Bounds from concavity in the t–Jz model on the honeycomb lattice at n = 2/3

Spin-½ electrons move on an infinite two-dimensional lattice with sites A and B in each cell, and the operators c are projected so that no site is doubly occupied. Each cell's bonds, with the far end's cell offset in brackets, are A–B, B–A(1,0), B–A(0,1). Each site has three bonds.

  H = Σ_bonds [−t T_ij + Jz(Sᶻ_i Sᶻ_j − (1/4) n_i n_j)],

with T_ij = Σ_σ (c†_iσ c_jσ + h.c.), n_i = n_i↑ + n_i↓ and S_i the spin at i. Here t = 1 and Jz = 1.5. There are n = 2/3 electrons per site, or 4/3 per cell, with any magnetization, and e is the ground-state energy per site. What do energy bounds at other values of Jz prove about w = ⟨∂H/∂Jz⟩ per site, in any ground state at Jz = 1.5?

Bounds on e and w are rounded outwards (lower ones down, upper ones up), and a tiny safety margin can shift even round values. Gaps come from the printed numbers.

Here w = 1.5⟨Sᶻ_i Sᶻ_j⟩ − 0.375⟨n_i n_j⟩, averaged over equivalent terms. The ground state at Jz = 1.5 is a trial state at any other Jz, so e(Jz) ≤ e(1.5) + (Jz − 1.5)w. A lower bound at a larger Jz therefore limits w from below, and one at a smaller Jz from above.

Lower bounds come from Anderson's argument. In a symmetry-averaged state equivalent terms have equal means, so one cell of H − μ Σ n_i has the same mean as any cluster operator h with the same total coefficient for each type of term. That mean is at least the lowest level of h over all particle numbers. All sites are equivalent. The coefficients are optimized on the sites A00 B00 A01 B01 A10, and then on B00 A01 B01 A02 B02 A10 B10 A11 B11 A12, there with T_ij and S_i·S_j allowed on further pairs, in 23 s a point. Sites are named by position, so B10 is site B of cell (1,0). Upper bounds are from mean-field states or strips in matrix-product states of bond dimension up to 64. The gap between the two is given relative to the energy that the upper bound gains over uncorrelated sites, filled at random.

At Jz = 1.5, with sites numbered from 1 as listed, the coefficients on five sites, at μ = 0.07, round to
  h = −1.87(T_12 + T_25)/2 − 0.89 T_23 − 0.24 T_34 + 2.82(Sᶻ_1 Sᶻ_2 + Sᶻ_2 Sᶻ_5)/2 + 1.49 Sᶻ_2 Sᶻ_3 + 0.19 Sᶻ_3 Sᶻ_4 − 0.57(n_1 n_2 + n_2 n_5)/2 + 0.01 n_2 n_3 − 0.565 n_3 n_4 − 0.13(n_1 + n_5)/2 − 0.46 n_2 + 0.09 n_3 + 0.36 n_4.
With 0, 1, 2, … electrons the lowest levels are about 0.00, −1.85, −2.472, −2.472, −2.471, −2.39. The proved minimum gives e ≥ [−2.4722 + 0.07 × 4/3]/2 ≥ −1.190. A separate certificate, not shown, has less rounded coefficients, and its own minimum over all particle numbers gives −1.189.

At Jz = 3, the coefficients on five sites, at μ = −1.86, round to
  h = −1.52(T_12 + T_25)/2 − 0.95 T_23 − 0.53 T_34 + 4.27(Sᶻ_1 Sᶻ_2 + Sᶻ_2 Sᶻ_5)/2 + 3.11 Sᶻ_2 Sᶻ_3 + 1.62 Sᶻ_3 Sᶻ_4 − 1.27(n_1 n_2 + n_2 n_5)/2 − 0.6 n_2 n_3 − 0.38 n_3 n_4 + 0.8(n_1 + n_5)/2 + 1.69 n_2 + 0.92 n_3 + 0.31 n_4.
The levels are about 0.00, −0.48, −0.776, −0.779, −0.778, −0.780. The proved minimum gives e ≥ [−0.7801 − 1.86 × 4/3]/2 ≥ −1.631. A separate certificate with less rounded coefficients gives −1.630.

The table's other lower bounds, including all those on 10 sites, come from separate certificates that are not shown. Unless stated otherwise, what follows uses the better lower bound in each row.
Jz | lower bound, 5 sites | lower bound, 10 sites | upper bound | uncorrelated sites | gap
0 | −0.840 | −0.770 | – | – | –
0.375 | −0.923 | −0.850 | – | – | –
0.75 | −1.009 | −0.940 | −0.816 | −0.125 | 18%
1.125 | −1.098 | −1.034 | – | – | –
1.5 | −1.189 | −1.131 | −1.006 | −0.250 | 17%
2.25 | −1.394 | −1.335 | – | – | –
3 | −1.630 | −1.567 | −1.430 | −0.500 | 15%
4.5 | −2.251 | −2.251 | – | – | –
6 | −3.001 | −3.001 | – | – | –

The chords from Jz = 1.5 are:
  to 0: w ≤ (−1.006 + 0.770)/1.5 ≤ −0.157
  to 0.375: w ≤ (−1.006 + 0.850)/1.125 ≤ −0.138
  to 0.75: w ≤ (−1.006 + 0.940)/0.75 ≤ −0.088
  to 1.125: w ≤ (−1.006 + 1.034)/0.375 ≤ 0.075
  to 2.25: w ≥ (−1.335 + 1.006)/0.75 ≥ −0.439
  to 3: w ≥ (−1.567 + 1.006)/1.5 ≥ −0.374
  to 4.5: w ≥ (−2.251 + 1.006)/3 ≥ −0.415
  to 6: w ≥ (−3.001 + 1.006)/4.5 ≥ −0.444
So −0.374 ≤ w ≤ −0.157, from Jz = 3 and 0. The trial state has −0.264 (uncertified). With five sites the range is −0.415 to −0.110. The short chord to 2.25 is not the best, and over so small a step the gap 0.125 amounts to 0.17 in w.

At Jz = 0.75 the best chords go to 3 and 0: w ≥ (−1.567 + 0.816)/2.25 ≥ −0.334 and w ≤ (−0.816 + 0.770)/0.75 ≤ −0.061, against −0.241 in the trial state.
At Jz = 3 the best chords go to 6 and 0.375: w ≥ (−3.001 + 1.430)/3 ≥ −0.524 and w ≤ (−1.430 + 0.850)/2.625 ≤ −0.220, against −0.334 in the trial state.
These two ranges overlap, so they do not prove that w changes at all. Concavity also fills in the table: e(1.875) is at least the average of −1.131 and −1.335, so at least −1.233, and at most −1.006 + 0.375 × (−0.157) ≤ −1.064.